Deep tunnelling of SiD₃ in iododisilane

The SiD₃ group of iododisilane (SMILES [SiH3][SiH2]I) turns about its Si–Si bond. In cm⁻¹, on 2π-periodic functions,

H = −1.59 d²/dφ² + V, V = 457(1 − cos 3φ)/2 + 5(1 − cos 6φ)/2.

V was fitted to MP2/def2-TZVP energies along a relaxed scan, and F = 1.59 comes from the reduced moment of inertia; the rounded numbers define H.

The ground state, of energy E₀, has period 2π/3. The lowest level whose state gains a phase exp(2πi/3) over that angle lies higher by δ. Bound δ without subtracting two energies. All claims are about this model, not about experiment.

Bounds on E₀, δ and the integrals M and R are rounded outwards (lower ones down, upper ones up), but the tabulated q± and ψ± to the nearest. Ratios, percentages and bounds on δ come from the printed numbers.

Put θ = 3φ, let ψ be the ground state, and write M = ∫ψ² dθ and R = ∫ψ⁻² dθ over one period. Write the other state as fψ, with f(θ + 2π) = exp(2πi/3)f(θ). Then δ = min 14.31∫ψ²|f′|²/∫ψ²|f|². Over any period f changes by √3|f|, so by Cauchy–Schwarz 3|f|² ≤ R∫ψ²|f′|², and δ ≥ 42.93/(MR). Since 4·5 < 457, V rises all the way from θ = 0 to π, and ψ falls. Now try f = 1 + (exp(2πi/3) − 1)t, with t(θ) = R⁻¹∫₀^θ ψ⁻². It has |f|² = 1 − 3t(1 − t), and ψ²t ≤ θ/R up to π, so ∫ψ²|f|² ≥ M − 3π²/R and δ ≤ 42.93/(MR − 3π²).

A rough E₀ is enough. With c = cos θ, exp(2.75c) has local energy 125.2806 − 189.1475c + 103.2194c² ≥ 38.6, which is Barta's lower bound. The state cos^10(θ/2) has ⟨c⟩ = 10/11 and energy 14.31·10²/76 + 457/22 + 5·21/(11·12) ≈ 18.83 + 20.77 + 0.80. So 38.6 ≤ E₀ ≤ 40.4.

Start at the barrier top with ψ = 1, ψ′ = 0, and follow ψ″ = qψ, q = (V − E₀)/14.31, into the well. By Sturm's comparison a larger q makes ψ larger. On 4 steps of 45°, use q₊ = (max V − 38.6)/14.31 or q₋ = (min V − 40.4)/14.31, with values of ψ± at each step's end:

θ | V | q₋ | q₊ | ψ₋ | ψ₊
180° to 135° | 457.0 to 392.6 | 24.61 | 29.24 | 24.6 | 34.9
135° to 90° | 392.6 to 233.5 | 13.49 | 24.74 | 518 | 1810
90° to 45° | 233.5 to 69.4 | 2.028 | 13.62 | 2700 | 38600
45° to 0° | 69.4 to 0.0 | −2.823 | 2.154 | held | 206000

The first entries are cosh(4.961π/4) and cosh(5.407π/4). ψ₋ is held constant from the step on which it would turn down, since the true ψ keeps rising. Integrating exactly, M ≤ 2∫ψ₊² ≤ 2.31×10¹⁰ and R ≤ 2∫ψ₋⁻² ≤ 0.404, which already proves δ ≥ 4.60×10⁻⁹ cm⁻¹. The table refines the steps, and its starred rows use 40.285 ≤ E₀ ≤ 40.287, from 13 plane waves and a Schur complement.

steps | M | R | δ | upper/lower | time
4 | [1.55×10⁷, 2.31×10¹⁰] | [0.369, 0.404] | [4.60×10⁻⁹, 7.51×10⁻⁶] | 1600 | 2 ms
20 | [4.67×10⁸, 2.11×10⁹] | [0.3702, 0.3729] | [5.45×10⁻⁸, 2.49×10⁻⁷] | 4.6 | 3 ms
100 | [8.31×10⁸, 1.22×10⁹] | [0.3705, 0.3717] | [9.46×10⁻⁸, 1.40×10⁻⁷] | 1.48 | 9 ms
500 | [9.31×10⁸, 1.09×10⁹] | [0.37068, 0.37156] | [1.05×10⁻⁷, 1.25×10⁻⁷] | 1.19 | 40 ms
2500 | [9.52×10⁸, 1.07×10⁹] | [0.37070, 0.37153] | [1.07×10⁻⁷, 1.22×10⁻⁷] | 1.14 | 200 ms
2500* | [9.58×10⁸, 9.70×10⁸] | [0.371463, 0.371477] | [1.191×10⁻⁷, 1.207×10⁻⁷] | 1.013 | 200 ms
20000* | [9.628×10⁸, 9.644×10⁸] | [0.3714689, 0.3714713] | [1.1983×10⁻⁷, 1.2004×10⁻⁷] | 1.0018 | 1.5 s

At 2500 steps the rough E₀ accounts for 90% of ln(upper/lower). In the end E₀ is known to 0.002 cm⁻¹ and δ to 2.1×10⁻¹⁰, or 0.18% of itself; subtraction would need both levels to 12 digits (uncertified, it gives 1.1993×10⁻⁷). Half a tunnelling period of the SiD₃ group in iododisilane is about 0.00014 s. Mathieu's deep-well formula 85.86·√(2/π)·s^(3/4)·exp(−4√s), with s = 457/14.31 ≈ 31.9357 and the term 5(1 − cos 6φ)/2 ignored, gives 1.40×10⁻⁷, or 1.17 times the lower bound.

Gaps and ratios use the printed bounds unless stated. Intermediate decimals and uncertified values are each rounded from full precision. The final bounds are the row with 20000 steps, and the worked staircase is the first row.